Boundary terms in a cluster bound for the Kondo–Heisenberg model on the tetragonal lattice at n = 5/8

Spin-½ electrons move on an infinite three-dimensional lattice. Each site i also has a localized spin ½, labelled i′. The bond vectors, in the lattice basis, are of two types:
  α (in the layers): (1,0,0), (0,1,0), with t = 1, J′ = 0.2
  β (between layers): (0,0,1), with t = 0.7, J′ = 0.1
Each site has six bonds.

  H = Σ_bonds [−t T_ij + J′ S_i′·S_j′] + Σ_sites J_K S_i·S_i′,

with T_ij = Σ_σ (c†_iσ c_jσ + h.c.), n_i = n_i↑ + n_i↓ and S_i the spin at i. Here J_K = 2. There are n = 5/8 electrons per site, and e is the ground-state energy per site.

Take the cluster 000 001 010, with sites numbered 1 to 3 in that order. Sites are named by position, so 100 is the site at (1,0,0). Which equalities between the means of equivalent operators raise its lower bound on e most, starting from equal weights?

Bounds are rounded outwards (lower ones down, upper ones up). Gaps and percentages come from the printed numbers.

Averaging a ground state over the lattice's symmetries keeps its energy and gives equivalent terms equal means. So if a cluster operator h has the same total coefficient, for each type of term, as one cell of H − μ Σ n_i, then e − 0.625μ = ⟨h⟩, which is at least the lowest level λ of h over all sectors of particle number and Sᶻ. Each bound has its own best μ, and a cluster's means refer to a mixture of the lowest states of h with the right density. The cluster has the bonds α 13, β 12. Equal weights give
  h = −2 T_13 − 0.7 T_12 + (2/3)(S_1·S_1′ + S_2·S_2′ + S_3·S_3′) + 0.4 S_1′·S_3′ + 0.1 S_1′·S_2′ − μ[(1/3)(n_1 + n_2 + n_3)],
and e ≥ −4.3248 at μ ≈ −6.32. The largest sector has 56 states. Some of the means that should agree are (uncertified)
  S_1·S_1′ −0.045, S_2·S_2′ −0.019, S_3·S_3′ −0.081;
  n_1 0.929, n_2 0.108, n_3 0.839.

Upper bounds come from trial states. Uncorrelated sites, filled at random so as to minimize just the on-site terms, have energy −0.9375. A Fermi sea among frozen local spins (hardly any net spin) gives e ≤ −1.7645. Separate rods holding 1/2 of the bonds, in matrix-product states of bond dimension 50, give e ≤ −1.6124. A gap is the distance from a lower bound to −1.7645, relative to the energy −0.9375 + 1.7645 = 0.8270 gained over the uncorrelated sites.

If operators F and G are equivalent in the lattice, a multiple of F − G may be added to h, and the best one forces ⟨F⟩ = ⟨G⟩. We write d_i = n_i↑ n_i↓, X_ij = Σ_σ (c†_iσ c_jσ + h.c.) n_i,−σ and S_ij = ½ c†_i σ c_j + h.c. (σ being the Pauli matrices). For the five types of operator whose means disagree most, among simple ones on up to three orbitals, imposing just the most violated relation gives
  n_1 − n_2, with mean 0.821: e ≥ −3.7909;
  X_12 − X_21, with mean 0.253: e ≥ −4.1718;
  X_32 − X_23, with mean 0.212: e ≥ −4.1737;
  d_1 − d_2, with mean 0.210: e ≥ −3.9603;
  n_2 S_1′·S_2′ − n_1 S_1′·S_2′, with mean 0.090: e ≥ −4.3204.
Each step below makes such trials and keeps the best, reoptimizing all coefficients. An arrow is a translation, and ~ another symmetry.
step | F | G | their sites | ⟨F⟩, ⟨G⟩ before | both after | lower bound | its rise as a share of the starting gap
1 | n_1 | n_2 | 000 → 001 | 0.929, 0.108 | 0.579 | −3.7909 | 21%
2 | S_1·S_1′ | S_2·S_2′ | 000 → 001 | −0.025, −0.196 | −0.063 | −3.7501 | 1.6%
3 | n_1 S_1′·S_3′ | n_3 S_1′·S_3′ | 000 010 ~ 010 000 | −0.417, −0.511 | −0.445 | −3.7377 | 0.5%
4 | S_3′·S_23 | S_2′·S_23 | 010 001 ~ 001 010 | −0.038, −0.080 | −0.064 | −3.7358 | 0.1%
5 | n_3 | n_2 | 010 → 001 | 0.628, 0.624 | 0.625 | −3.7357 | 0.004%
6 | S_1·S_3′ | S_1′·S_3 | 000 010 ~ 000 010 | 0.048, 0.039 | 0.044 | −3.7354 | 0.01%

Steps 3, 4 and 6 bring in operators that h did not contain. Rounded to three decimals, the final certificate, at μ = −5.433, adds to h
  0.932(n_1 − n_2) + 0.461(S_1·S_1′ − S_2·S_2′) + 0.021(n_1 S_1′·S_3′ − n_3 S_1′·S_3′) + 0.062(S_3′·S_23 − S_2′·S_23) + 0.188(n_3 − n_2) + 0.064(S_1·S_3′ − S_1′·S_3).
With 0, 1, 2, … electrons the lowest levels are about −0.305, −0.340, −0.340, 0.44, 1.52, 5.84, 10.56. The proved minimum gives e ≥ −0.3399 − 5.433 × 0.625 ≥ −3.7356. A separate certificate, not shown, has less rounded coefficients, and its own minimum over all particle numbers gives −3.7354.

Optimizing the weights of H's terms imposes 4 relations and gives −3.7368. Whole families (on any orbitals, primed or not) add to that:
family | more relations | lower bound | share of that gap closed
+ S_k·S_ij | 3 | −3.7353 | 0.1%
+ S_i·S_j | 3 | −3.7354 | 0.1%
+ n_k S_i·S_j | 9 | −3.7357 | 0.1%
+ the families on up to two orbitals together | 11 | −3.7353 | 0.1%
+ the families on up to three orbitals together | 32 | −3.7353 | 0.1%
The single families' largest mismatches at the optimized weights are S_3′·S_23 −0.046 against S_2′·S_23 −0.081; S_2·S_3′ 0.010 against S_2′·S_3 −0.020; n_3 S_2·S_2′ −0.009 against n_2 S_3·S_3′ −0.021.
The families d_k S_i·S_j, d_i, X_ij and n_i d_j, with 17 relations in all, gain next to nothing alone and have no row. The last row took 0.2 s from a warm start, and the six chosen relations reach 99.98% of its gain over their starting point.

The gap 1.9708 of the best bound splits among the terms of H by the difference of their uncertified means:
term | coefficient per site | mean in the bound | in the best trial state | part of the gap
S_i·S_i′ | 2 | −0.0597 | −0.0344 | 0.0506
T_ij on α bonds | −2 | 1.2262 | 0.6409 | 1.1706
S_i′·S_j′ on α bonds | 0.4 | −0.7141 | −0.2500 | 0.1856
T_ij on β bonds | −0.7 | 1.2374 | 0.4128 | 0.5772
S_i′·S_j′ on β bonds | 0.1 | −0.1158 | −0.2500 | −0.0134
These approximate parts add up to 1.9706.

Result: −3.7353 ≤ e ≤ −1.7645, a gap of 238%. The lower bound comes from adding the family S_k·S_ij, by a separate certificate that is not shown.